Bound states of a network with four attractive vertices and four leads

The wires are AC, BC, BD of length 2; AB, CE, DF, EF of length 3. Half-infinite leads start at B (three of them) and C. A continuous ψ has the energy ∫ψ′² + Σαψ(vertex)², with α = −1 at A, D, E and F; α = 0 at B and C. Count the levels λ = −κ² below the continuum, and bound them.

Bounds on λ and κ are rounded outwards (lower ones down, upper ones up), and for the supersolution κ coth κℓ is rounded down and κ/sinh κℓ up. Percentages and factors come from the printed bounds, and are rounded up.

For given vertex values, named after the vertices, the least energy is approached with ψ linear on the wires and nearly constant on the leads:

−A²/6 + 4B²/3 + 4C²/3 − D²/6 − E²/3 − F²/3 − 2AB/3 − AC − BC − BD − 2CE/3 − 2DF/3 − 2EF/3
= −(1/6)(A + 2B + 3C)² + 2(B + C/4 − D/4)² + (65/24)(C + 3D/65 − 8E/65)² − (58/195)(D − 3E/58 + 65F/58)² − (65/174)(E + 61F/65)² + (24/65)F².

With three negative squares, there are exactly three negative levels.

Cutting every wire at its midpoint lowers all levels, and forcing ψ = 0 at a vertex's neighbours raises the lowest. Either way, each attractive vertex is left at the centre of a star, whose κ solves one equation.

vertex | cut star | pinned star
A, D | κ[tanh(κ) + tanh(3κ/2)] = 1, κ ≤ 0.714 | κ[coth(2κ) + coth(3κ)] = 1, κ ≥ 0.323
E, F | κ[2 tanh(3κ/2)] = 1, κ ≤ 0.661 | κ[2 coth(3κ)] = 1, κ ≥ 0.429

So −0.510 ≤ λ₁ ≤ −0.184.

For given vertex values, the least energy plus κ²∫ψ² is a quadratic form. Its matrix Q has the diagonal α + κ×(leads) + Σκ coth κℓ and the off-diagonals −κ/sinh κℓ. At κ = 0.61, (κ coth κℓ, κ/sinh κℓ) is (0.726, 0.395) for ℓ = 2; (0.642, 0.201) for ℓ = 3. Rounded down and applied to (16, 9, 10, 70, 85, 110), Q gives

A: 0.368×16 − 0.201×9 − 0.395×10 = 0.129
B: 3.924×9 − 0.201×16 − 0.395×(10 + 70) = 0.5
C: 2.704×10 − 0.395×(16 + 9) − 0.201×85 = 0.08
D: 0.368×70 − 0.395×9 − 0.201×110 = 0.095
E: 0.284×85 − 0.201×(10 + 110) = 0.02
F: 0.284×110 − 0.201×(70 + 85) = 0.085

Such a positive vector with no negative row (a supersolution) makes Q positive semidefinite, so λ₁ ≥ −0.3721. In general Q has one negative pivot for each level below −κ². Take the pivots from A to F.

At κ = 0.61 they are 0.369, 3.82, 2.19, 0.326, 0.266, 0.0035, and at 0.609 the negative one is F's −0.00087, so −0.3721 ≤ λ₁ ≤ −0.3708.
At κ = 0.439 they are 0.129, 2.57, 0.022, −2.27, 0.084, 0.023, and at 0.438 the negative ones are C's −0.011 and F's −0.010, so −0.19273 ≤ λ₂ ≤ −0.19184.
At κ = 0.417 they are 0.102, 2.30, −0.903, 0.120, −0.0073, 0.060, and at 0.416 the negative ones are C's −0.96, E's −0.010 and F's −0.13, so −0.17389 ≤ λ₃ ≤ −0.17305.

Against those upper bounds, κ² of the deepest cut stars overstates the binding energies by at most 38%, a factor of 2.7 and a factor of 2.6, and the supersolution, with κ set just above the numerical ground state's, overstates the first by at most 0.36%.

With R the inverse of the zero-energy form's matrix, changing one α by −1/Rᵥᵥ makes that form singular, and a level passes through zero.

vertex | α | Rᵥᵥ | the count becomes
A | −1 | −1 | 2 for α ≥ 0
B | 0 | 1/2 | 4 for α < −2
C | 0 | 1/3 | 4 for α < −3
D | −1 | 1/3 | 4 for α < −4
E | −1 | −7/24 | 2 for α ≥ 17/7 ≈ 2.43
F | −1 | 65/24 | 4 for α < −89/65 ≈ −1.37